Weighted clusters for the spin-1/2 XXZ model on the deltoidal trihexagonal lattice with centred squares, J = (−1, −1, −1, −1, −1), Δ = −1.5

Spins 1/2 sit on the infinite deltoidal trihexagonal lattice with centred squares. Its 2D cell has twelve sites (A, B1 to B3, C1, C2, D1 to D6), and B1(−1,1) is B1 shifted by (−1,1) cells. Each cell's 36 bonds form five symmetry classes:
class 1, J₁ = −1: A–B1, A–B1(−1,1), A–B2, A–B2(0,1), A–B3, A–B3(−1,0) (making a connected net)
class 2, J₂ = −1: B1–C1, B1–C2, B2–C1, B2–C2(−1,0), B3–C1(0,1), B3–C2 (making a connected net)
class 3, J₃ = −1: B1–D1, B1–D2, B1–D3, B1–D5, B2–D1, B2–D2(−1,0), B2–D4(−1,0), B2–D6(0,−1), B3–D3(0,1), B3–D4, B3–D5, B3–D6 (spokes, making a connected net)
class 4, J₄ = −1: C1–D1, C1–D3, C1–D6(0,−1), C2–D2, C2–D4, C2–D5 (spokes, making three-arm stars)
class 5, J₅ = −1: A–D1, A–D2(−1,1), A–D3(−1,1), A–D4(−1,0), A–D5, A–D6 (spokes, making six-arm stars)
H = Σ J (SˣᵢSˣⱼ + SʸᵢSʸⱼ + Δ SᶻᵢSᶻⱼ) counts each bond once, with Δ = −1.5 and ħ = 1. Bound the ground-state energy per site, e.

Bounds are rounded outwards (lower ones down, upper ones up). Gaps and percentages come from the printed numbers.

Let t₁, t₂, t₃, t₄, t₅ be the means of ⟨SˣSˣ + SʸSʸ⟩ over each class and z₁, z₂, z₃, z₄, z₅ those of ⟨SᶻSᶻ⟩ over each class. Then e = −0.5 t₁ − 0.5 t₂ − t₃ − 0.5 t₄ − 0.5 t₅ + 0.75 z₁ + 0.75 z₂ + 1.5 z₃ + 0.75 z₄ + 0.75 z₅. One bond splits by its total Sᶻ, with levels −0.875, 0.125, 0.375. Term by term, e ≥ −3 × 0.875 = −2.6250.

Any state bounds e from above. These repeat a unit along the given cell vectors, perhaps with commuting or disjoint gates on top, so that interval arithmetic can evaluate them on the infinite lattice.
optimized unit | repeated by | e ≤
twelve unentangled spins | (1,0) (0,1) | −0.75 + 10⁻⁶
twelve spins with 36 commuting gates exp(−iθSᶻSᶻ), one a bond, in local axes | (1,0) (0,1) | −0.9278
one 12-site cluster | (1,0) (0,1) | −0.8809
one 12-site cluster joined by two 4-site gates | (1,0) (0,1) | −0.9259

For Anderson's cluster bound, spread one cell's total couplings, −6 for t₁, −6 for t₂, −12 for t₃, −6 for t₄, −6 for t₅, 9 for z₁, 9 for z₂, 18 for z₃, 9 for z₄ and 9 for z₅, over the matching terms in a cluster, to make an operator W. Averaged over its symmetry copies, ⟨W⟩ = 12e in the ground state, so e ≥ λ/12 for its lowest eigenvalue λ. The weights can be tuned, and other terms added with weights that cancel over equivalent places, since neither changes that average. These are six of 50 clusters tried with tuned weights, each the best trade-off of bound and simplicity in its size range, except IV, picked as a weaker contrast:
I, D1 with its four neighbours: D1, C1, A, B1, B2
II, B1 with seven of its eight neighbours: B1, A(1,−1), D2, D3, C1, C2, D1, D5
III, a class-2 bond with eight of its ten neighbours: B1, C1, D6(0,−1), C2, D1, D3, D2, D5, A, A(1,−1)
IV, C1 with its six neighbours and three further sites: C1, D1, D3, D6(0,−1), B1, B2, B3(0,−1), A, A(0,−1), A(1,−1)
V, a class-2 bond with its ten neighbours: B1, C1, D6(0,−1), C2, D1, D3, B2, B3(0,−1), A, A(1,−1), D2, D5
VI, a class-2 bond with its ten neighbours and two further sites: B1, C1, D6(0,−1), C2, D1, D3, B2, B3(0,−1), A, A(1,−1), D2, D5, D4(−1,0), D4(0,−1)

The table has certified lower bounds on e, with the number of free weights in brackets. The gap is from a row's best bound to the best trial state's energy, relative to that energy's magnitude, 0.9278.
cluster | sites | bonds by class | equal weights | tuned weights | added pair terms | added four-site terms | gap | seconds
I | 5 | 2+2+2+1+1 | −1.1901 | none free | none free | none free | 28% | <0.1
II | 8 | 1+2+4+4+2 | −1.1316 | −1.1170 (4) | −1.0977 (8) | −1.0974 (88) | 18% | 0.5
III | 10 | 2+2+4+5+4 | −1.0675 | −1.0591 (10) | −1.0518 (22) | not run | 13% | 0.6
IV | 10 | 6+3+6+3+3 | −1.1063 | none free | none free | none free | 19% | 0.1
V | 12 | 4+4+8+5+4 | −1.0957 | −1.0337 (18) | −1.0300 (34) | not run | 11% | 2
VI | 14 | 4+4+10+5+6 | −1.0614 | −1.0139 (22) | −1.0078 (50) | not run | 8.6% | 22
On VI, tuned weights close 36% of the gap from −1.0614 and added pair terms 4.6%.

Number the sites of IV from 1 to 10. Equal weights put −1 for t₁ on 5–8, 5–10, 6–8, 6–9, 7–9, 7–10; −2 for t₂ on 1–5, 1–6, 1–7; −2 for t₃ on 2–5, 2–6, 3–5, 3–7, 4–6, 4–7; −2 for t₄ on 1–2, 1–3, 1–4; −2 for t₅ on 2–8, 3–10, 4–9; 1.5 for z₁ on 5–8, 5–10, 6–8, 6–9, 7–9, 7–10; 3 for z₂ on 1–5, 1–6, 1–7; 3 for z₃ on 2–5, 2–6, 3–5, 3–7, 4–6, 4–7; 3 for z₄ on 1–2, 1–3, 1–4; 3 for z₅ on 2–8, 3–10, 4–9. For total Sᶻ = 0, 1, 2, 3, 4, W's lowest levels are −13.2755, −12.5660, −9.9241, −4.6975, 2.3983, and no other sector goes below the least of them. Interval Cholesky factorization proves W ≥ −13.2756, so e ≥ −1.1063.

The best lower bound is the table's entry for VI with added pair terms, whose certificate isn't printed. So −1.0078 ≤ e ≤ −0.9278, which is 0.1778 to 0.2578 below the unentangled state's −0.75.
uncertified mean | optimum of cluster VI | best trial state | difference × coefficient in e
t₁ | 0.2480 | 0.2298 | 0.0091
t₂ | 0.2412 | 0.2430 | −0.0009
t₃ | 0.2671 | 0.2641 | 0.0030
t₄ | 0.2854 | 0.2785 | 0.0035
t₅ | 0.2868 | 0.2491 | 0.0189
z₁ | −0.0345 | −0.0192 | 0.0115
z₂ | −0.0286 | −0.0254 | 0.0024
z₃ | −0.0431 | −0.0438 | −0.0011
z₄ | −0.0654 | −0.0536 | 0.0089
z₅ | −0.0652 | −0.0323 | 0.0247
The last column adds up to 0.0800, which is cluster VI's gap.

Retuning cluster V, without added terms, at other values of Δ gives these bounds, beside some of its uncertified means:
Δ | e ≥ | z₁ | z₂ | z₃ | z₄ | z₅
−3 | −1.2885 | −0.03 | −0.04 | −0.05 | −0.08 | −0.11
−2.5 | −1.1977 | −0.03 | −0.04 | −0.05 | −0.08 | −0.11
−2 | −1.1126 | −0.03 | −0.04 | −0.05 | −0.07 | −0.10
−1 | −0.9614 | −0.03 | −0.03 | −0.04 | −0.06 | −0.08
−0.5 | −0.8962 | −0.03 | −0.03 | −0.04 | −0.05 | −0.07
0.5 | −0.7895 | −0.03 | −0.02 | −0.03 | −0.03 | −0.04
Used as a trial state at another Δ, the original ground state has energy e + (−0.5 z₁ − 0.5 z₂ − z₃ − 0.5 z₄ − 0.5 z₅)(Δ + 1.5), which can't be below that row's bound. Since e ≤ −0.9278, Δ = 0.5 gives 0.5 z₁ + 0.5 z₂ + z₃ + 0.5 z₄ + 0.5 z₅ ≤ (−0.7895 + 0.9278)/(−2) ≤ −0.069 and Δ = −3 gives 0.5 z₁ + 0.5 z₂ + z₃ + 0.5 z₄ + 0.5 z₅ ≥ (−1.2885 + 0.9278)/1.5 ≥ −0.241.